Bounds on the charge gap of a C₁₂H₈ hydrocarbon with three pentagons in the Hubbard model

The molecule is C₁₂H₈, with the SMILES C=C1C2=CC=CC2=C2C=CC=C12. Its 12 carbons, numbered in that order, have one π orbital each, and the 14 bonds are 1–2–…–12, 2–12, 3–7 and 8–12. The Hamiltonian is H = −t Σ hᵢⱼ + U Σ nᵢ↑nᵢ↓, where hᵢⱼ = Σσ (c†ᵢσ cⱼσ + h.c.) hops along a bond. Here t = 1 and U = 3, so energies are in units of t.

E(N) is the lowest energy of this finite lattice model with N π electrons and any spin. We bound Δ = E(13) + E(11) − 2E(12), the model's ionization energy less its electron affinity.

Bounds are rounded outwards (lower ones down, upper ones up). Differences and percentages come from the printed numbers.

The Hückel levels are −2.5382, −1.8608, −1.4525, −1, −0.6180, −0.3576, −0.2541, 0.7067, 1.5127, 1.6180, 2.1149 and 2.1289, so 12 free electrons close a shell below a gap of 0.1035. Atom by atom, the frontier orbitals are (0.63, 0.22, −0.27, −0.25, 0.18, 0.32, −0.07, −0.07, 0.32, 0.18, −0.25, −0.27) at −0.3576 and (0, 0, 0.25, −0.33, −0.33, 0.25, 0.40, −0.40, −0.25, 0.33, 0.33, −0.25) at −0.2541.

energy | N = 11 | N = 12 | N = 13 | second difference
free electrons | −15.2966 | −15.6542 | −15.9083 | 0.1035
least interaction energy | 0 | 0 | 3 | 3
best determinant found (upper bounds) | −8.457 | −7.386 | −5.806 | 0.509
Lanczos vector (upper bounds) | −9.672 | −8.706 | −7.141 | 0.599

The Lanczos vectors have spins 1/2, 0 and 1/2. To prove Δ > 0, lower bounds on E(11) and E(13) must add up to more than 2×(−8.706) = −17.412. For each N we minimize ⟨H⟩ over moments for which ⟨A†B⟩ is a positive semidefinite matrix and ⟨A†(Σnᵢ − N)⟩ = 0, averaging over the symmetry (3↔12, 4↔11, 5↔10, 6↔9, 7↔8), and verify the dual solution in interval arithmetic. For N = 11 and 13 every multiplet has a member with total Sᶻ = ½, so that is fixed too. Rung 0 draws A and B from 1, cᵢσ, nᵢ, nᵢ↑nᵢ↓, cᵢ↑cᵢ↓ and the spins Sᵢ, and each later rung adds a family, all together with adjoints, spin-rotated images and i ↔ j.

rung | added | most moments | seconds | E(11) ≥ | E(12) ≥ | E(13) ≥ | Δ ≥ | Δ ≤
0 | – | 474 | 0.9 | −15.297 | −15.567 | −12.909 | −10.794 | 14.321
1 | nᵢ↓cᵢ↑ on the 12 atoms | 680 | 1.2 | −11.021 | −10.088 | −8.261 | −1.870 | 3.363
2 | Sᶻᵢcⱼ↑ + S⁻ᵢcⱼ↓ on the 14 bonds | 1627 | 9.5 | −10.351 | −9.359 | −7.707 | −0.646 | 1.905
3 | c†ⱼ↓cᵢ↑cᵢ↓ on the 14 bonds | 3144 | 48 | −10.327 | −9.348 | −7.687 | −0.602 | 1.883
4 | c†ᵢσ cⱼσ′ and cᵢσ cⱼσ′ on the 14 bonds | 4410 | 119 | −10.272 | −9.286 | −7.629 | −0.489 | 1.759

No rung decides the sign of Δ, which the trial states put at 0.599. The last brackets on the three energies are 0.600, 0.580 and 0.488 wide, which makes that on Δ 2.248 wide, or 375% of the trial states' |Δ|.

Rung 2 gives these bounds when it is told less about the sector.

rung 2 with | E(11) ≥ | E(12) ≥ | E(13) ≥ | Δ ≥ | Δ ≤
no condition on Sᶻ | −10.375 | −9.359 | −7.777 | −0.740 | 1.905
only ⟨Σnᵢ⟩ = N | −10.375 | −9.359 | −7.777 | −0.740 | 1.905

These are some of the last rung's uncertified moments, with the symmetry-averaged trial states' in brackets.

moment | N = 11 | N = 12 | N = 13
⟨n₁⟩ | 0.916 (0.897) | 0.986 (1.012) | 1.035 (1.046)
⟨n₂⟩ | 0.902 (0.888) | 0.987 (1.012) | 1.045 (1.037)
⟨n₃⟩ | 0.921 (0.941) | 1.016 (1.021) | 1.110 (1.117)
⟨n₄⟩ | 0.915 (0.911) | 0.996 (0.998) | 1.081 (1.078)
⟨n₅⟩ | 0.927 (0.940) | 1.001 (1.000) | 1.086 (1.084)
⟨n₆⟩ | 0.923 (0.932) | 1.004 (1.022) | 1.085 (1.095)
⟨n₇⟩ | 0.904 (0.883) | 0.996 (0.947) | 1.097 (1.085)
Σ⟨nᵢ↑nᵢ↓⟩ | 1.106 (1.309) | 1.500 (1.638) | 2.188 (2.369)

For other values of U rung 2 gives:

U | E(11) | E(12) | E(13) | Δ ≥ | trial Δ | Δ ≤
1 | [−13.200, −13.021] | [−13.081, −12.873] | [−12.734, −12.602] | −0.188 | 0.123 | 0.539
2 | [−11.592, −11.156] | [−11.014, −10.562] | [−10.036, −9.686] | −0.504 | 0.282 | 1.186
4 | [−9.392, −8.518] | [−8.041, −7.266] | [−5.672, −4.929] | −0.532 | 1.085 | 2.635
8 | [−7.154, −5.957] | [−4.889, −4.147] | [0.753, 1.791] | 1.893 | 4.128 | 5.612
16 | [−5.476, −4.279] | [−2.592, −2.157] | [10.530, 11.590] | 9.368 | 11.625 | 12.495